Weighted clusters for a compass–Γ-type model on the triangular kagome lattice, K = (1, 1), Γ = 0.5

Spins 1/2 with Pauli matrices σ = (X, Y, Z) sit on the infinite triangular kagome lattice (a kagome lattice with a small triangle set into each triangle). Its 2D cell has nine sites (A1 to A3, B1 to B6), and B3(0,1) is B3 shifted by (0,1) cells. Each cell's 18 bonds form two symmetry classes:
class 1, K₁ = 1: x-bonds A1–B3(0,1), A1–B6(0,1), A2–B3, A2–B4, A3–B4(1,0), A3–B6(1,0); y-bonds A1–B1, A1–B2, A2–B1, A2–B5, A3–B2, A3–B5 (making a connected net)
class 2, K₂ = 1: z-bonds B1–B2, B1–B5, B2–B5, B3–B4, B3–B6, B4–B6 (making triangles)
H = Σ K σᵞᵢσᵞⱼ + Γ Σ (σᵅᵢσᵝⱼ + σᵝᵢσᵅⱼ) counts each bond once, with Γ = 0.5. Here γ is the bond's own axis, and α and β are the other two. Bound the ground-state energy per site, e.

Bounds are rounded outwards (lower ones down, upper ones up). Gaps and percentages come from the printed numbers.

Let k₁, k₂ be the means of ⟨σᵞσᵞ⟩ over each class and g₁, g₂ those of ⟨σᵅσᵝ + σᵝσᵅ⟩ over each class. Then e = (4/3)k₁ + (2/3)k₂ + (2/3)g₁ + (1/3)g₂. A symmetry that permutes the bonds' axes permutes X, Y and Z with them, by a rotation that includes time reversal if the permutation is odd. One bond is diagonal in Bell states, with levels −1, −1, 0, 2. Term by term, e ≥ −2 × 1 = −2.0000.

Any state bounds e from above. These repeat a unit along the given cell vectors, perhaps with commuting or disjoint gates on top, so that interval arithmetic can evaluate them on the infinite lattice.
optimized unit | repeated by | e ≤
nine unentangled spins | (1,0) (0,1) | −1.2076
nine spins with 18 commuting gates exp(−iθSᶻSᶻ), one a bond, in local axes | (1,0) (0,1) | −1.2390
one 15-site and one 12-site cluster | (1,1) (1,−2) | −1.2399
one 15-site and one 12-site cluster joined by two 4-site, one 3-site and two 2-site gates | (1,1) (1,−2) | −1.2444

For Anderson's cluster bound, spread one cell's total couplings, 12 for k₁, 6 for k₂, 6 for g₁ and 3 for g₂, over the matching terms in a cluster, to make an operator W. Averaged over its symmetry copies, ⟨W⟩ = 9e in the ground state, so e ≥ λ/9 for its lowest eigenvalue λ. The weights can be tuned, and other terms added with weights that cancel over equivalent places, since neither changes that average. These are five of 38 clusters tried with tuned weights, each the best trade-off of bound and simplicity in its size range, except II, picked as a weaker contrast:
I, A1 with three of its four neighbours and one further site: A1, B1, B2, B3(0,1), B5
II, a class-2 triangle with its three neighbours: B1, B2, B5, A1, A2, A3
III, A1 with its four neighbours and two further sites: A1, B1, B2, B3(0,1), B6(0,1), B5, B4(0,1)
IV, a class-1 bond with its five neighbours and one further site: A1, B3(0,1), B6(0,1), B4(0,1), A2(0,1), B2, B1, B5(0,1)
V, B1 with its four neighbours and six further sites: B1, B2, B5, A1, A2, B4, B6(0,1), B3, B3(0,1), B6, B4(0,1)

The table has certified lower bounds on e, with the number of free weights in brackets. The gap is from a row's best bound to the best trial state's energy, relative to that energy's magnitude, 1.2444.
cluster | sites | bonds by class | equal weights | tuned weights | added pair terms | added four-site terms | gap | seconds
I | 5 | 3+3 | −1.4281 | −1.3425 (8) | −1.2720 (49) | −1.2720 (76) | 2.2% | 0.7
II | 6 | 6+3 | −1.5217 | none free | none free | none free | 22% | <0.1
III | 7 | 4+6 | −1.3435 | −1.2938 (2) | −1.2620 (10) | not run | 1.4% | 0.2
IV | 8 | 7+4 | −1.3610 | −1.2831 (18) | −1.2548 (177) | not run | 0.84% | 21
V | 11 | 8+9 | −1.3038 | −1.2674 (14) | not run | not run | 1.8% | 10
On IV, tuned weights close 67% of the gap from −1.3610 and added pair terms 24%. The 5 sites of I beat the 6 of II by 0.2497.

Number the sites of V from 1 to 11. Each row's terms share its weight evenly.
for | terms | equal weight | mean in a ground state of that W | tuned weight
k₁ | 1–4, 1–5 | 3 | −0.696 | 3.7
k₁ | 2–4, 3–5 | 3 | −0.671 | 2.9
k₁ | 4–7, 5–6 | 3 | −0.516 | 2.7
k₁ | 4–9, 5–8 | 3 | −0.516 | 2.7
k₂ | 1–2, 1–3 | 4/3 | −0.077 | 3.5
k₂ | 2–3 | 2/3 | −0.162 | 0.7
k₂ | 6–8, 7–9 | 4/3 | 0.340 | 1.2
k₂ | 6–10, 7–11 | 4/3 | −0.475 | 0.3
k₂ | 8–10, 9–11 | 4/3 | −0.475 | 0.3
g₁ | 1–4, 1–5 | 1.5 | −0.186 | 2
g₁ | 2–4, 3–5 | 1.5 | −0.202 | 2
g₁ | 4–7, 5–6 | 1.5 | −0.413 | 1
g₁ | 4–9, 5–8 | 1.5 | −0.413 | 1
g₂ | 1–2, 1–3 | 2/3 | −0.605 | 2.1
g₂ | 2–3 | 1/3 | −0.662 | −0.4
g₂ | 6–8, 7–9 | 2/3 | −0.616 | 1.2
g₂ | 6–10, 7–11 | 2/3 | −0.493 | 0.1
g₂ | 8–10, 9–11 | 2/3 | −0.493 | 0
Equal weights let k₂ be −0.475 on 6–10 but 0.340 on the equivalent 6–8. Tuning gives these two terms the weights 0.15 and 0.60, and both means become −0.155 in a mixture of the tuned W's lowest states. With these rounded weights, interval Cholesky factorization proves W ≥ −11.4113, so e ≥ −1.2680. The table's −1.2674 comes from a separate certificate, with the weights tuned to seven decimals.

The best lower bound is the table's entry for IV with added pair terms, whose certificate isn't printed. So −1.2548 ≤ e ≤ −1.2444, which is 0.0368 to 0.0472 below the unentangled state's −1.2076. Diagonalizing 9 sites with periods (1,0) (0,1) gives an uncertified −1.2455.
uncertified mean | optimum of cluster IV | best trial state | difference × coefficient in e
k₁ | −0.5705 | −0.5582 | 0.0164
k₂ | −0.1344 | −0.1013 | 0.0221
g₁ | −0.2705 | −0.2788 | −0.0055
g₂ | −0.6725 | −0.7405 | −0.0227
The last column adds up to 0.0103, which differs from cluster IV's gap of 0.0104 owing to rounding.

Retuning cluster IV, without added terms, at other values of Γ gives these bounds, beside its uncertified means:
Γ | e ≥ | k₁ | k₂ | g₁ | g₂
−0.1 | −1.0893 | −0.67 | −0.27 | 0.06 | 0.15
0.1 | −1.0893 | −0.67 | −0.27 | −0.06 | −0.15
0.3 | −1.1564 | −0.64 | −0.24 | −0.16 | −0.40
0.7 | −1.4765 | −0.45 | −0.12 | −0.45 | −0.79
0.9 | −1.7323 | −0.32 | −0.06 | −0.62 | −0.89
1.3 | −2.3797 | −0.13 | 0.10 | −0.81 | −1.00
Used as a trial state at another Γ, the original ground state has energy e + ((4/3)g₁ + (2/3)g₂)(Γ − 0.5), which can't be below that row's bound. Since e ≤ −1.2444, Γ = 0.7 gives (4/3)g₁ + (2/3)g₂ ≥ (−1.4765 + 1.2444)/0.2 ≥ −1.161 and Γ = 0.3 gives (4/3)g₁ + (2/3)g₂ ≤ (−1.1564 + 1.2444)/(−0.2) ≤ −0.440.